Raising a 2-RDM bound without knowing the answer: 8 electrons in 8 orbitals of dicarbon monoxide with its C1–C2 bond stretched to 2.95 Å

Dicarbon monoxide (C₂O, SMILES [C]=C=O, with its heavy atoms numbered from the left), with its C1–C2 bond stretched from 1.32 to 2.95 Å. It lies along z. Bond lengths in Å: C2–O 1.16. We keep 8 electrons in 8 localized ROHF/6-31G orbitals of the triplet, and freeze the other 12. Filled in the mean field: 1 = sp(C2), 2 = πx(C2–O), 3 = πy(C2–O). Half filled: 4 = px(C1), 5 = py(C1). Empty: 6 = πx*(C2–O), 7 = πy*(C2–O), 8 = pz(C1).

H = Σ h_pq E_pq + ½ Σ (pq|rs)(E_pq E_rs − δ_qr E_ps), where E_pq = a_p†a_q + b_p†b_q, and a and b annihilate up and down electrons. Our bounds are for this finite model, defined by these rounded integrals, with h_pq = h_qp, (pq|rs) = (qp|rs) = (rs|pq) and all others zero. Repulsion integrals under 2 were replaced by their mean field. All energies are in millihartree.
h11 = −3089, h22 = −3389, h33 = −3389, h44 = −1861, h55 = −1861, h66 = −2952, h77 = −2952, h88 = −1924, h18 = −81, h24 = 10, h26 = 97, h35 = 10, h37 = 97, h46 = −26, h57 = −26
(11|11) = 647, (11|22) = 367, (11|33) = 367, (11|44) = 200, (11|55) = 200, (11|66) = 517, (11|77) = 517, (11|88) = 220, (22|22) = 634, (22|33) = 580, (22|44) = 136, (22|55) = 136, (22|66) = 513, (22|77) = 480, (22|88) = 144, (33|33) = 634, (33|44) = 136, (33|55) = 136, (33|66) = 480, (33|77) = 513, (33|88) = 144, (44|44) = 584, (44|55) = 524, (44|66) = 164, (44|77) = 164, (44|88) = 536, (55|55) = 584, (55|66) = 164, (55|77) = 164, (55|88) = 536, (66|66) = 568, (66|77) = 520, (66|88) = 176, (77|77) = 568, (77|88) = 176, (88|88) = 611
(12|12) = 20, (13|13) = 20, (16|16) = 80, (17|17) = 80, (18|18) = 7, (23|23) = 27, (26|26) = 143, (27|27) = 13, (36|36) = 13, (37|37) = 143, (45|45) = 30, (48|48) = 31, (58|58) = 31, (67|67) = 24
(11|18) = 41, (11|26) = 109, (11|37) = 109, (11|46) = 6, (11|57) = 6, (22|18) = 21, (22|24) = −5, (22|26) = −120, (22|35) = −4, (22|37) = −103, (22|46) = 7, (22|57) = 7, (33|18) = 21, (33|24) = −4, (33|26) = −103, (33|35) = −5, (33|37) = −120, (33|46) = 7, (33|57) = 7, (44|18) = −21, (44|24) = 2, (44|26) = 20, (44|35) = 2, (44|37) = 20, (44|46) = −13, (44|57) = −11, (55|18) = −21, (55|24) = 2, (55|26) = 20, (55|35) = 2, (55|37) = 20, (55|46) = −11, (55|57) = −13, (66|18) = 34, (66|26) = 26, (66|37) = 17, (66|46) = 7, (66|57) = 7, (77|18) = 34, (77|26) = 17, (77|37) = 26, (77|46) = 7, (77|57) = 7, (88|18) = −25, (88|24) = 2, (88|26) = 23, (88|35) = 2, (88|37) = 23, (88|46) = −11, (88|57) = −11
(12|16) = 39, (12|28) = 2, (12|68) = 4, (13|17) = 39, (13|38) = 2, (13|78) = 4, (14|16) = 2, (14|48) = −2, (15|17) = 2, (15|58) = −2, (16|28) = 3, (16|48) = −2, (16|68) = 8, (17|38) = 3, (17|58) = −2, (17|78) = 8, (18|26) = 9, (18|37) = 9, (23|27) = −9, (23|36) = −9, (23|67) = 17, (24|26) = 3, (24|37) = 3, (26|35) = 3, (26|37) = 116, (27|36) = 13, (27|67) = 5, (35|37) = 3, (36|67) = 5

We want a good lower bound on the energy E of the lowest triplet, and will compare with a trial state only at the end. The variational 2-RDM (two-electron reduced density matrix) lower bound, or bootstrap, is a semidefinite program. Its unknowns are the one- and two-body moments (expectation values), and it minimizes ⟨H⟩ under conditions that the true state meets. The moments that it finds, the minimizer, need not be those of any state. They can be taken real, and averaged over spin rotations and the changes of orbitals' signs that leave H unchanged. For an open shell, averaging over rotations makes the program smaller but the bound weaker. We start with the sum rules ⟨N⟩ = 8, ⟨E_pq N⟩ = 8⟨E_pq⟩ and ⟨S²⟩ = 2, and with ⟨O†O⟩ ≥ 0 for every O that removes two electrons (the P condition), adds two (Q) or moves one (G). At each step we try further conditions, going on to larger ones, up to a limit, if none gains much. We shortlist them by their results, and from that list keep the cheapest that gains at least two thirds as much as the best.

For orbital 1, say, n1 = E11, m1 = 2 − n1, q1 = n1 − 1, S1 is its spin, and z1, s1 and d1 project on zero, single and double occupation. Numbers are computed in floating point unless they are called proved. Proved bounds are rounded outwards. Unproved energies and gains can be off by 1 in their last digit, as we round them so that they add up. Working uses the printed numbers, an expectation value given without working uses the unrounded moments, and a 0 may be a small number rounded.

Step 1. P, Q and G give −14130.420. We show a few of the moments, rounded, in units of 10⁻⁴.
moment | meaning | minimizer
n6 | electrons in πx*(C2–O) | 837
n7 | electrons in πy*(C2–O) | 837
m2 | holes in πx(C2–O) | 693
m2n6 | holes in πx(C2–O) times electrons in πx*(C2–O) | 1180
m3n7 | holes in πy(C2–O) times electrons in πy*(C2–O) | 1180
m1n6 | holes in sp(C2) times electrons in πx*(C2–O) | 883
S4·S5 | spin correlation of px(C1) and py(C1) | 2472
S4·S6 | spin correlation of px(C1) and πx*(C2–O) | −254
S5·S7 | spin correlation of py(C1) and πy*(C2–O) | −254
E62E73 | electrons from πx(C2–O) to πx*(C2–O) and from πy(C2–O) to πy*(C2–O) | −3112
E62² | a pair from πx(C2–O) to πx*(C2–O) | −2494
E73² | a pair from πy(C2–O) to πy*(C2–O) | −2494

Erdahl's T1 condition is ⟨O†O + OO†⟩ ≥ 0 for any sum O of products of three annihilators. The three-body terms cancel. T2 is like T1, but for products of a creator followed by two annihilators. The negative eigenvalues of the whole T1 matrix, over spin orbitals, add up to −7276 in those units, with most weight on products of the orbitals 167 (6%), 126 (5%), 137 (5%) and 256 (4%). Those of T2 add up to −32404, led by 6†17 (2%), 7†16 (2%), 2†17 (2%) and 3†16 (2%).

To find the numbered tests, we scan thousands of simple inequalities at the minimizer, and pick a few that it breaks, favouring short ones with a large estimated gain.

(1) The spin of πx*(C2–O) can couple to sp(C2) only while that holds one electron, and S1·S6 is −¾ in a singlet and ¼ in a triplet. So S1·S6 ≤ ¼ s1.
⟨¼ s1 − S1·S6⟩ = ¼(54) − 39 = −25.5, which is impossible.

(2) X = q4 + q5 + n8, the electrons in px(C1), py(C1) and pz(C1) less 2, takes integer values, so X² ≥ X.
⟨X⟩ = ⟨q4 + q5 + n8⟩ = −75 + (−75) + 411 = 261
⟨X²⟩ = ⟨2 + n8 − s4 − s5 + 2 d8 + 2 q4q5 + 2 q4n8 + 2 q5n8⟩ = 20000 + 411 − 9923 − 9923 + 2(4) + 2(38) + 2(−142) + 2(−142) = 81
⟨½X(X − 1)⟩ = ½(81) − ½(261) = −90, which is impossible.

T2′ extends T2 by letting each of its two squares add its own single annihilators, on any of the same orbitals, to O. Braces limit O to some orbitals. Three sets in braces give the orbitals for each of O's three factors. Doublet or quartet limits O to that spin. We can ask that a few orbitals have a positive reduced density matrix, with only the electron numbers and spins that the other orbitals can complete. Its higher moments are new unknowns, shared with any other condition on those orbitals.
A condition's cost is its number of Lagrange multipliers: one for an equation or inequality, and r(r + 1)/2 for each spin block with r rows, which makes 6304 for P, Q and G. Its least eigenvalue is that of its matrix at the current minimizer, in the moments' units, with a row for each distinct product of operators. Its gain is the rise in the bound when we add it and solve again. A density matrix has a row for each allowed state. Higher moments are chosen to make the least eigenvalue as large as possible, even where kept conditions share them.
To search for good orbitals for a type of condition, we estimate the gains of many choices, solve with up to three of the most promising, and list the best. Other candidates may just take the orbitals of a numbered test. In all we solve with 12 conditions, and list 8.
condition | cost | least eigenvalue | gain
(2) alone | 1 | – | 0.763
density matrix of {1,6} | 15 | −13 | 0.150
(1) for every choice of orbitals | 56 | – | 0.685
density matrix of {1,2,6} | 105 | −6.9 | 1.582
density matrix of {4,5,8} | 105 | −2.0 | 0.824
T2′ on {1}†{1}{2,3,6,7} | 181 | −58 | 0.815
T1 on {2,6}{1,3,7}{1,3,7} | 192 | −91 | 2.271
quartet T2 on {2,3,6,7} | 300 | −67 | 1.698
We keep the density matrix of {1,2,6}, and the bound rises to −14128.838.

Step 2. From here on we mostly pick moments that have changed a lot, or that a test below depends on.
moment | meaning | last minimizer | minimizer
m1 | holes in sp(C2) | 550 | 471
n7 | electrons in πy*(C2–O) | 837 | 799
S4·S6 | spin correlation of px(C1) and πx*(C2–O) | −254 | −122
S5·S7 | spin correlation of py(C1) and πy*(C2–O) | −254 | −137
E73² | a pair from πy(C2–O) to πy*(C2–O) | −2494 | −2616

The negative eigenvalues of T1 add up to −6383, led by 167 (9%), 357 (5%), 137 (4%) and 256 (4%). Those of T2 add up to −27825, led by 3†16 (2%), 1†37 (2%), 1†18 (2%) and 3†17 (2%).

(3) W = S3·S7 − S2·S7 vanishes unless πy*(C2–O) has an unpaired electron. If only orbital 3 has one too, W ≥ −¾, and if only 2 has, W ≥ −¼. If both have, W is 0 in the quartet and ±½√3 in the doublets. So, rounding down, W ≥ −⅞ s7.
⟨⅞ s7 + S3·S7 − S2·S7⟩ = ⅞(158) + (−155) − 46 ≈ −63, which is impossible.

(4) An orbital that is empty or doubly occupied acts as a spin ½ (Anderson's pseudospin), which adding a pair flips. W = ¼[(n1 − 1)(n3 − 1) + (E13² + E31²)] is a product of the pseudospins of sp(C2) and πy(C2–O). It is ¼ or −¾ if neither is singly occupied, and otherwise 0. So W ≤ ¼(1 − s3).
⟨¼(1 − s3) − W⟩ = ⟨¼ m1 + ½ z3 − ¼ m1m3 − ½ E31²⟩ = ¼(471) + ½(194) − ¼(450) − ½(284) ≈ −40, which is impossible.

We solve with 11 conditions, and list 8.
condition | cost | least eigenvalue | gain
(3) alone | 1 | – | 0.129
density matrix of {1,3} | 15 | −20 | 0.190
density matrix of {2,3,7} | 105 | −2.5 | 0.178
T1 on {2,6}{1,3,7}{1,3,7} | 192 | −86 | 1.700
T2′ on {1,7}†{3,7}{1,3,7} | 274 | −80 | 1.247
quartet T2 on {1,2,3,7} | 300 | −66 | 1.113
T1 on {1,6,7}{1,6,7}{1,2,3,6} | 379 | −75 | 2.131
T2 on {1,2,3}†{1,3}{3,6,7} | 681 | −96 | 0.987
We keep T1 on {2,6}{1,3,7}{1,3,7}, and the bound rises to −14127.138.

Step 3.
moment | meaning | last minimizer | minimizer
m1 | holes in sp(C2) | 471 | 412
m3q4 | holes in πy(C2–O) times excess electrons in px(C1) | 4 | −113
S1·S3 | spin correlation of sp(C2) and πy(C2–O) | −36 | −3
S1·S5 | spin correlation of sp(C2) and py(C1) | −72 | −77
E62 | an electron from πx(C2–O) to πx*(C2–O) | 338 | 348

The negative eigenvalues of T1 add up to −5450, led by 246 (6%), 357 (6%), 256 (5%) and 347 (5%). Those of T2 add up to −25072, led by 1†18 (2%), 7†57 (1%), 6†46 (1%) and 1†17 (1%).

(5) An odd number of electrons in py(C1) leaves a net spin. With Y = q5 and T = 2 S1 + S5, Y + 2Tz is odd, so its square is at least 1, and averaging over rotations gives 3Y² + 4T² ≥ 3.
⟨Y²⟩ = ⟨1 − s5⟩ = 10000 − 9868 = 132
⟨T²⟩ = ⟨3 s1 + ¾ s5 + 4 S1·S5⟩ = 3(14) + ¾(9868) + 4(−77) = 7135
⟨3Y² + 4T² − 3⟩ = 3(132) + 4(7135) − 30000 = −1064, which is impossible.

Three-positivity is ⟨O†O⟩ ≥ 0 for every O with terms of degree one and three, with the three-body moments as new unknowns.
We solve with 12 conditions, and list 7.
condition | cost | least eigenvalue | gain
density matrix of {1,5} | 15 | −11 | 0.027
density matrix of {1,3,6} | 105 | −6.5 | 0.611
T2′ on {1,7}†{3,7}{1,3,7} | 274 | −28 | 0.351
T1 on {1,6,7}{1,6,7}{1,2,3,6} | 379 | −52 | 1.141
T1 on {6,7}{1,2,3}{1,2,3,4,5} | 1074 | −192 | 0.577
three-positivity on {1,3,6} | 1094 | −77 | 0.494
quartet T2 on {1,2,3,6,7} | 1275 | −80 | 1.585
We keep T1 on {1,6,7}{1,6,7}{1,2,3,6}, and the bound rises to −14125.997.

Step 4.
moment | meaning | last minimizer | minimizer
m1 | holes in sp(C2) | 412 | 395
S2·S7 | spin correlation of πx(C2–O) and πy*(C2–O) | 49 | 78
S3·S7 | spin correlation of πy(C2–O) and πy*(C2–O) | −175 | −194
S4·S7 | spin correlation of px(C1) and πy*(C2–O) | −39 | −76
E62E73 | electrons from πx(C2–O) to πx*(C2–O) and from πy(C2–O) to πy*(C2–O) | −2794 | −2947

The negative eigenvalues of T2 add up to −20864, led by 1†18 (2%), 7†57 (2%), 7†47 (2%) and 7†46 (1%).

(6) W = S3·S7 − 2 S2·S7 vanishes unless πy*(C2–O) has an unpaired electron. If only orbital 3 has one too, W ≥ −¾, and if only 2 has, W ≥ −½. If both have, W is −¼ in the quartet and ¼ ± ½√7 in the doublets. So, rounding down, W ≥ −(9/8) s7.
⟨(9/8) s7 + S3·S7 − 2 S2·S7⟩ = (9/8)(251) + (−194) − 2(78) ≈ −68, which is impossible.

(7) The spin of sp(C2) can't pair fully with px(C1) and py(C1) at once. They have spin j ≤ 1, and its product with a spin ½ is at least −(j + 1)/2. So S1·(S4 + S5) ≥ −s1.
⟨s1 + S1·S4 + S1·S5⟩ = 13 + (−75) + (−69) = −131, which is impossible.

We solve with 13 conditions, and list 8.
condition | cost | least eigenvalue | gain
(7) alone | 1 | – | 0.054
density matrix of {2,3,7} | 105 | −3.9 | 0.247
(7) for every choice of orbitals | 168 | – | 0.104
quartet T2 on {2,3,6,7} | 300 | −27 | 0.558
T2 on {6,7}†{2,3}{4,6,7} | 378 | −51 | 0.650
density matrix of {2,3,6,7} | 943 | −1.8 | 1.790
three-positivity on {2,3,7} | 1094 | −29 | 0.227
T2′ on {1,3,7,8}†{1,3}{3,7,8} | 1588 | −71 | 0.548
We keep the density matrix of {2,3,6,7}, and the bound rises to −14124.207.

Step 5.
moment | meaning | last minimizer | minimizer
m1 | holes in sp(C2) | 395 | 375
S1·S8 | spin correlation of sp(C2) and pz(C1) | −17 | −35
S4·S7 | spin correlation of px(C1) and πy*(C2–O) | −76 | 57
S5·S6 | spin correlation of py(C1) and πx*(C2–O) | −40 | 41
E73 | an electron from πy(C2–O) to πy*(C2–O) | 318 | 326

The negative eigenvalues of T1 add up to −3470, led by 357 (8%), 246 (7%), 347 (7%) and 167 (6%). Those of T2 add up to −14493, led by 1†18 (3%), 7†57 (2%), 6†18 (2%) and 6†46 (2%).

(8) While sp(C2) holds one electron, the other orbitals have spin ½ or 3/2, to make 1 in all. Then S1·S = ½(S² + S1² − (S − S1)²) is 1 or −½. So S1·S ≥ −½ s1.
⟨S1·S⟩ = ⟨¾ s1 + S1·S2 + S1·S3 + S1·S4 + S1·S5 + S1·S6 + S1·S7 + S1·S8⟩ = ¾(25) + (−5) + (−4) + (−85) + (−86) + 1 + 0 + (−35) ≈ −195
⟨½ s1 + S1·S⟩ = ½(25) + (−195) = −182.5, which is impossible.

We solve with 19 conditions, and list 12.
condition | cost | least eigenvalue | gain
(8) alone | 1 | – | 0.080
T2 on {6,7}†{2,3}{4,6,7} | 378 | −4.3 | 0.009
T2′ on {1,7,8}†{1}{3,5,7,8} | 673 | −56 | 0.172
density matrix of {1,6,7,8} | 943 | −3.0 | 0.743
density matrices of {1,2,7,8} and {1,6,7,8} | 1886 | −3.0 | 0.747
T1 on {1,4,5}{2,3,8}{2,6,7,8} | 2208 | −157 | 0.312
T1 on {2,3,4,5,6,7} | 2695 | −164 | 0.225
T2′ on {1,4,8}†{1,7,8}{1,3,4,5,7} | 4761 | −81 | 0.416
T1 on {2,6,7}{3,6,7,8}{1,3,4,5,6,7} | 4889 | −162 | 0.641
T1 on {1,2,3,4,5,6,7} | 6958 | −164 | 0.337
T2′ on {1,3,4,5,8}†{1,7,8}{1,3,4,5,7,8} | 12708 | −94 | 0.845
T2 on {1,3,4,5,7,8}†{1,3,7}{1,4,5,7,8} | 14874 | −115 | 0.683
The last addition has cut the gain of T2 on {6,7}†{2,3}{4,6,7} from 0.650 to 0.009. We keep the density matrix of {1,6,7,8}, and the bound rises to −14123.464.

Step 6.
moment | meaning | last minimizer | minimizer
S1·S4 | spin correlation of sp(C2) and px(C1) | −85 | 54
S4·S6 | spin correlation of px(C1) and πx*(C2–O) | −196 | −333
S5·S7 | spin correlation of py(C1) and πy*(C2–O) | −230 | −420
E31E71 | electrons from sp(C2) to πy(C2–O) and from sp(C2) to πy*(C2–O) | −2 | −20
E72E63 | electrons from πx(C2–O) to πy*(C2–O) and from πy(C2–O) to πx*(C2–O) | 887 | 870

The negative eigenvalues of T1 add up to −2546, led by 357 (15%), 246 (10%), 347 (8%) and 256 (8%). Those of T2 add up to −11007, led by 7†57 (7%), 6†46 (5%), 5†37 (3%) and 7†47 (2%).

(9) Let T = S6 + S7, the spin of πx*(C2–O) and πy*(C2–O), and R = S − T. They must couple to spin 1, so T·S = ½(S² + T² − R²) is 0 if T² = 0, and otherwise has these ranges: T² = ¾, −½ to 1; T² = 2, −1 to 2. So 2 T² + 3 T·S ≥ 0.
⟨T²⟩ = ⟨¾ s6 + ¾ s7 + 2 S6·S7⟩ = ¾(286) + ¾(289) + 2(−54) ≈ 323
⟨T·R⟩ = ⟨S1·S6 + S2·S6 + S3·S6 + S4·S6 + S5·S6 + S6·S8 + S1·S7 + S2·S7 + S3·S7 + S4·S7 + S5·S7 + S7·S8⟩ = 4 + (−200) + 41 + (−333) + 55 + (−6) + 3 + 41 + (−200) + 58 + (−420) + (−5) = −962
With T·S = T² + T·R, ⟨2 T² + 3 T·S⟩ = ⟨5 T² + 3 T·R⟩ = 5(323) + 3(−962) = −1271, which is impossible.

We solve with 11 conditions, and list 8.
condition | cost | least eigenvalue | gain
(9) alone | 1 | – | 0.091
(9) for every choice of orbitals | 28 | – | 0.092
density matrix of {4,5,6,7} | 943 | −4.7 | 0.262
T1 on {4,6,7}{1,2,3,7}{3,5,6,7,8} | 4836 | −165 | 0.199
T2 on {2,3,6,7}†{4,5,6}{2,3,4,5,7} | 6636 | −188 | 0.315
T2 on {2,3,6,7}†{2,3,4,5}{4,5,6,7} | 7706 | −189 | 0.302
T2′ on {3,4,6,7}†{4,5,6,7}{2,3,4,5,6} | 10912 | −275 | 0.287
all of T1 | 15792 | −166 | 0.515
We keep all of T1, and the bound rises to −14122.949.

We stop here, as the conditions' gains have become small next to their total so far.

How much is still missing? The bound has risen by 7.471, while the sum of T2's negative eigenvalues, in units of 10⁻³, has gone from −3240 to −225. But that sum can't see what T2 itself misses, so a small one doesn't mean a small gap. To know, we need an upper bound.
A configuration lists the number of electrons in each orbital. The upper bound comes from a trial state, here the lowest triplet eigenvector, at −14120.394. Its main configurations, with their weights rounded down, are 22211000 92.8%, 21111110 2.3%, 20211200 1.2%, 22011020 1.2%, 02211200 0.68%, 02211020 0.68%. So the gap was 10.026 and is now 2.555, with 75% of it closed.

These six additions cost 18354. Leaving out each addition in turn would lose 0.038, 0.000, 0.000, 1.037, 0.275 and 0.515. So T1 on {1,6,7}{1,6,7}{1,2,3,6}, for one, could now be dropped. For comparison, P, Q and G would leave 4.106 with all of T1 at a cost of 15792, or 0.426 with all of T2′ at a cost of 164856.

For the member of the multiplet with Sz = S, which S₊ annihilates, instead of the average over rotations, P, Q and G alone would cost 18200 and leave an energy gap of 8.948.

For the conditions that we kept, the Lagrange multipliers write H as a constant plus terms with nonnegative expectation values (a sum-of-squares certificate, too long to print). Rounding them and the trial state, checking in exact arithmetic and rounding the result outwards proves −14122.949 ≤ E ≤ −14120.394.
Evaluating the certificate in the trial state shows where the remaining gap is, rounded so as to add up: 0.133 in P, 0.190 in Q, 1.400 in G, 0.034 in the density matrix of {1,2,6}, 0.236 in the density matrix of {2,3,6,7}, 0.132 in the density matrix of {1,6,7,8} and 0.430 in all of T1. The other conditions have under 0.001 each.